Bounds on the charge gap of stilbene in the Hubbard model

The molecule is C₁₄H₁₂, with the SMILES C(=Cc1ccccc1)c1ccccc1. Its 14 carbons, numbered in that order, have one π orbital each, and the 15 bonds are 1–2–…–8, 9–10–11–12–13–14, 1–9, 3–8 and 9–14. The Hamiltonian is H = −t Σ hᵢⱼ + U Σ nᵢ↑nᵢ↓, where hᵢⱼ = Σσ (c†ᵢσ cⱼσ + h.c.) hops along a bond. Here t = 1 and U = 2, so energies are in units of t.

E(N) is the lowest energy of this finite lattice model with N π electrons and any spin. We bound Δ = E(15) + E(13) − 2E(14), the model's ionization energy less its electron affinity.

Bounds are rounded outwards (lower ones down, upper ones up). Differences and percentages come from the printed numbers.

The Hückel levels are ±2.211, ±2.064, ±1.505, ±1.155, ±1 (twice) and ±0.504, so 14 free electrons close a shell below a gap of 1.008. Atom by atom, the frontier orbitals are (0.44, 0.44, −0.22, −0.27, 0.08, 0.31, 0.08, −0.27, −0.22, −0.27, 0.08, 0.31, 0.08, −0.27) at −0.504 and (0.44, −0.44, −0.22, 0.27, 0.08, −0.31, 0.08, 0.27, 0.22, −0.27, −0.08, 0.31, −0.08, −0.27) at 0.504. The graph is bipartite, so particle–hole symmetry gives E(15) = E(13) + 2.

energy | N = 13 | N = 14 | N = 15 | second difference
free electrons | −18.374 | −18.878 | −18.374 | 1.008
least interaction energy | 0 | 0 | 2 | 2
best determinant found (upper bounds) | −12.399 | −11.877 | −10.399 | 0.956
matrix-product state (upper bounds) | −13.252 | −12.832 | −11.252 | 1.160

To prove Δ > 0, lower bounds on E(13) and E(15) must add up to more than 2×(−12.832) = −25.664. For each N we minimize ⟨H⟩ over moments for which ⟨A†B⟩ is a positive semidefinite matrix and ⟨A†(Σnᵢ − N)⟩ = 0, averaging over the eight permutations of the atoms that preserve H, and verify the dual solution in interval arithmetic. For N = 13 and 15 every multiplet has a member with total Sᶻ = ½, so that is fixed too. Rung 0 draws A and B from 1, cᵢσ, nᵢ, nᵢ↑nᵢ↓, cᵢ↑cᵢ↓ and the spins Sᵢ, and each later rung adds a family, all together with adjoints, spin-rotated images and i ↔ j.

rung | added | most moments | seconds | E(13) ≥ | E(14) ≥ | E(15) ≥ | Δ ≥ | Δ ≤
0 | – | 358 | 0.6 | −18.374 | −18.878 | −16.374 | −9.084 | 13.252
1 | nᵢ↓cᵢ↑ on the 14 atoms | 512 | 0.9 | −13.949 | −13.362 | −11.949 | −0.234 | 2.220
2 | Sᶻᵢcⱼ↑ + S⁻ᵢcⱼ↓ on the 15 bonds | 1048 | 3.9 | −13.583 | −13.075 | −11.583 | 0.498 | 1.646
3 | Sᶻᵢcₖ↑ + S⁻ᵢcₖ↓ on the 18 pairs i, k two bonds apart | 2100 | 24 | −13.493 | −12.990 | −11.493 | 0.678 | 1.476
4 | c†ⱼ↓cᵢ↑cᵢ↓ on the 15 bonds | 3236 | 48 | −13.472 | −12.983 | −11.472 | 0.720 | 1.462
5 | c†ᵢσ cⱼσ′ and cᵢσ cⱼσ′ on the 15 bonds | 3899 | 83 | −13.436 | −12.957 | −11.436 | 0.792 | 1.410

Rung 2 is the first to prove Δ > 0. By the last, 14 electrons are favoured over both 13 and 15 for every chemical potential between −12.832 + 13.436 = 0.604 and −11.436 + 12.832 = 1.396. The last brackets on the three energies are 0.184, 0.125 and 0.184 wide, which makes that on Δ 0.618 wide, or 53% of the trial states' |Δ|.

Rung 3 gives these bounds when it is told less about the sector.

rung 3 with | E(13) ≥ | E(14) ≥ | E(15) ≥ | Δ ≥ | Δ ≤
no condition on Sᶻ | −13.539 | −12.990 | −11.539 | 0.586 | 1.476
only ⟨Σnᵢ⟩ = N | −13.539 | −12.990 | −11.539 | 0.586 | 1.476

These are some of the last rung's uncertified moments, with the symmetry-averaged trial states' in brackets.

moment | N = 13 | N = 14 | N = 15
⟨n₁⟩ | 0.860 (0.835) | 1.000 (1.000) | 1.140 (1.165)
⟨n₃⟩ | 0.929 (0.933) | 1.000 (1.000) | 1.071 (1.067)
⟨n₄⟩ | 0.934 (0.935) | 1.000 (1.000) | 1.066 (1.065)
⟨n₅⟩ | 0.961 (0.970) | 1.000 (1.000) | 1.039 (1.030)
⟨n₆⟩ | 0.921 (0.921) | 1.000 (1.000) | 1.079 (1.079)
Σ⟨nᵢ↑nᵢ↓⟩ | 1.946 (2.121) | 2.419 (2.535) | 2.946 (3.121)

For other values of U rung 3 gives:

U | E(13) | E(14) | E(15) | Δ ≥ | trial Δ | Δ ≤
1 | [−15.663, −15.592] | [−15.661, −15.614] | [−14.663, −14.592] | 0.902 | 1.044 | 1.138
4 | [−10.511, −9.846] | [−9.127, −8.750] | [−6.511, −5.846] | 0.478 | 1.808 | 2.562
8 | [−7.550, −6.557] | [−5.277, −4.912] | [0.450, 1.443] | 2.724 | 4.710 | 5.440
16 | [−5.388, −4.459] | [−2.726, −2.546] | [10.612, 11.541] | 10.316 | 12.174 | 12.534